Closed walks for free fermions on the complete bipartite graph of 3 + 3 sites

Each site has one fermion mode, and the number of particles is free. Enclose the lowest eigenvalue E₀ of
  (a) H = (−c₁†c₄ − c₁†c₅ − c₁†c₆ − c₂†c₄ − c₂†c₅ − c₂†c₆ − c₃†c₄ − c₃†c₅ − c₃†c₆ + h.c.)
  (b) H = (−c₁†c₄ − c₁†c₅ − c₁†c₆ − c₂†c₄ − c₂†c₅ − c₂†c₆ − c₃†c₄ − c₃†c₅ − c₃†c₆ + h.c.) + c₁†c₁ + c₂†c₂ + c₃†c₃ + c₄†c₄ + c₅†c₅ + c₆†c₆
  (c) H = (−c₁†c₄ − c₁†c₅ − c₁†c₆ − c₂†c₄ − c₂†c₅ − c₂†c₆ − c₃†c₄ − c₃†c₅ − c₃†c₆ + h.c.) − c₁†c₁ − c₂†c₂ − c₃†c₃ − c₄†c₄ − c₅†c₅ − c₆†c₆
  (d) H = (−c₁†c₄ − c₁†c₅ − c₁†c₆ − c₂†c₄ − c₂†c₅ − c₂†c₆ − c₃†c₄ − c₃†c₅ − c₃†c₆ + h.c.) + 2c₁†c₁ + 2c₂†c₂ + 2c₃†c₃ + 2c₄†c₄ + 2c₅†c₅ + 2c₆†c₆

Bounds, including intermediate ones, are rounded outwards (lower ones down, upper ones up). Percentages come from the rounded numbers as printed.

(a) Let T be the one-particle matrix. Filling its negative levels gives E₀ = (tr T − S)/2, with S = tr |T|. S is bounded through the traces of powers of T, which are sums over closed walks. Here tr T = 0. Applied to each site's unit vector, T, T² and T³ give
  site 1 (and 2, 3, 4, 5, 6, in another order): (0, 0, 0, −1, −1, −1), (3, 3, 3, 0, 0, 0), (0, 0, 0, −9, −9, −9)
Their squared norms add up to tr T² = 6·3 = 18, tr T⁴ = 6·27 = 162 and tr T⁶ = 6·243 = 1458. By Hölder's inequality, √((tr T²)³/tr T⁴) ≤ S ≤ √(n tr T²) for n sites. That is √(18³/162) ≤ S ≤ √(6·18), or 6 ≤ S ≤ 10.3924.

By the rows' sums of absolute values, every level has a size x between 0 and 3. Sum over the levels a polynomial that is nonnegative there, and whose only odd power is x:
  (2x − 1)²(3 − x)(x + 4) = −4x⁴ + 51x² − 49x + 12, so S ≤ (−4·162 + 51·18 + 12·6)/49 = 342/49 ≤ 6.9796
  (2x² − 7x + 2)²(4x² + 28x + 53) = 16x⁶ − 344x⁴ + 2253x² − 1372x + 212, so S ≤ (16·1458 − 344·162 + 2253·18 + 212·6)/1372 = 4713/686 ≤ 6.8703
Finally, E₀ = −S/2.

Hence −3.4352 ≤ E₀ ≤ −3, a gap of 15% of the upper bound's depth below the spectrum's mean (at 0). Numerically (uncertified) E₀ ≈ −3.0000, so the lower bound has all of the slack.

(b) Here tr T = 6. Applied to each site's unit vector, T, T² and T³ give
  site 1 (and 2, 3, 4, 5, 6): (1, 0, 0, −1, −1, −1), (4, 3, 3, −2, −2, −2), (10, 9, 9, −12, −12, −12)
So tr T² = 6·4 = 24, tr T⁴ = 6·46 = 276 and tr T⁶ = 6·694 = 4164. By Hölder's inequality, √(24³/276) ≤ S ≤ √(6·24), or 7.0772 ≤ S ≤ 12.

Now x ≤ 4:
  (x − 1)²(4 − x)(x + 6) = −x⁴ + 27x² − 50x + 24, so S ≤ (−276 + 27·24 + 24·6)/50 = 10.32
  (x² − 5x + 4)²(x² + 10x + 29) = x⁶ − 38x⁴ + 573x² − 1000x + 464, so S ≤ (4164 − 38·276 + 573·24 + 464·6)/1000 = 10.212
  x(2x − 3)²(4 − x)(28x² + 196x + 363) = −112x⁶ + 2440x⁴ − 13635x² + 13068x, so S ≥ (112·4164 − 2440·276 + 13635·24)/13068 = 3338/363 ≥ 9.1955
Finally, E₀ = (6 − S)/2.

Hence −2.106 ≤ E₀ ≤ −1.5977, a gap of 11% of the upper bound's depth below the spectrum's mean (at 3). Numerically E₀ ≈ −2.0000, so the upper bound has 79% of the slack.

(c) Here tr T = −6. Applied to each site's unit vector, T, T² and T³ give
  site 1 (and 2, 3, 4, 5, 6): (−1, 0, 0, −1, −1, −1), (4, 3, 3, 2, 2, 2), (−10, −9, −9, −12, −12, −12)
So tr T² = 6·4 = 24, tr T⁴ = 6·46 = 276 and tr T⁶ = 6·694 = 4164. By Hölder's inequality, √(24³/276) ≤ S ≤ √(6·24), or 7.0772 ≤ S ≤ 12.

Now x ≤ 4:
  (x − 1)²(4 − x)(x + 6) = −x⁴ + 27x² − 50x + 24, so S ≤ (−276 + 27·24 + 24·6)/50 = 10.32
  (x² − 5x + 4)²(x² + 10x + 29) = x⁶ − 38x⁴ + 573x² − 1000x + 464, so S ≤ (4164 − 38·276 + 573·24 + 464·6)/1000 = 10.212
  x(2x − 3)²(4 − x)(28x² + 196x + 363) = −112x⁶ + 2440x⁴ − 13635x² + 13068x, so S ≥ (112·4164 − 2440·276 + 13635·24)/13068 = 3338/363 ≥ 9.1955
Finally, E₀ = (−6 − S)/2.

Hence −8.106 ≤ E₀ ≤ −7.5977, a gap of 11% of the upper bound's depth below the spectrum's mean (at −3). Numerically E₀ ≈ −8.0000, so the upper bound has 79% of the slack.

(d) Here tr T = 12. Applied to each site's unit vector, T, T² and T³ give
  site 1 (and 2, 3, 4, 5, 6): (2, 0, 0, −1, −1, −1), (7, 3, 3, −4, −4, −4), (26, 18, 18, −21, −21, −21)
So tr T² = 6·7 = 42, tr T⁴ = 6·115 = 690 and tr T⁶ = 6·2647 = 15882. By Hölder's inequality, √(42³/690) ≤ S ≤ √(6·42), or 10.3621 ≤ S ≤ 15.8746.

Now x ≤ 5:
  (x − 2)²(5 − x)(x + 9) = −x⁴ + 57x² − 196x + 180, so S ≤ (−690 + 57·42 + 180·6)/196 = 696/49 ≤ 14.2041
  (x² − 7x + 10)²(x² + 14x + 59) = x⁶ − 68x⁴ + 2211x² − 6860x + 5900, so S ≤ (15882 − 68·690 + 2211·42 + 5900·6)/6860 ≤ 14.1726
  x(x − 2)²(5 − x)(9x² + 81x + 196) = −9x⁶ + 317x⁴ − 3084x² + 3920x, so S ≥ (9·15882 − 317·690 + 3084·42)/3920 = 6717/490 ≥ 13.7081
Finally, E₀ = (12 − S)/2.

Hence −1.0863 ≤ E₀ ≤ −0.8540, a gap of 3.4% of the upper bound's depth below the spectrum's mean (at 6). Numerically E₀ ≈ −1.0000, so the upper bound has 63% of the slack.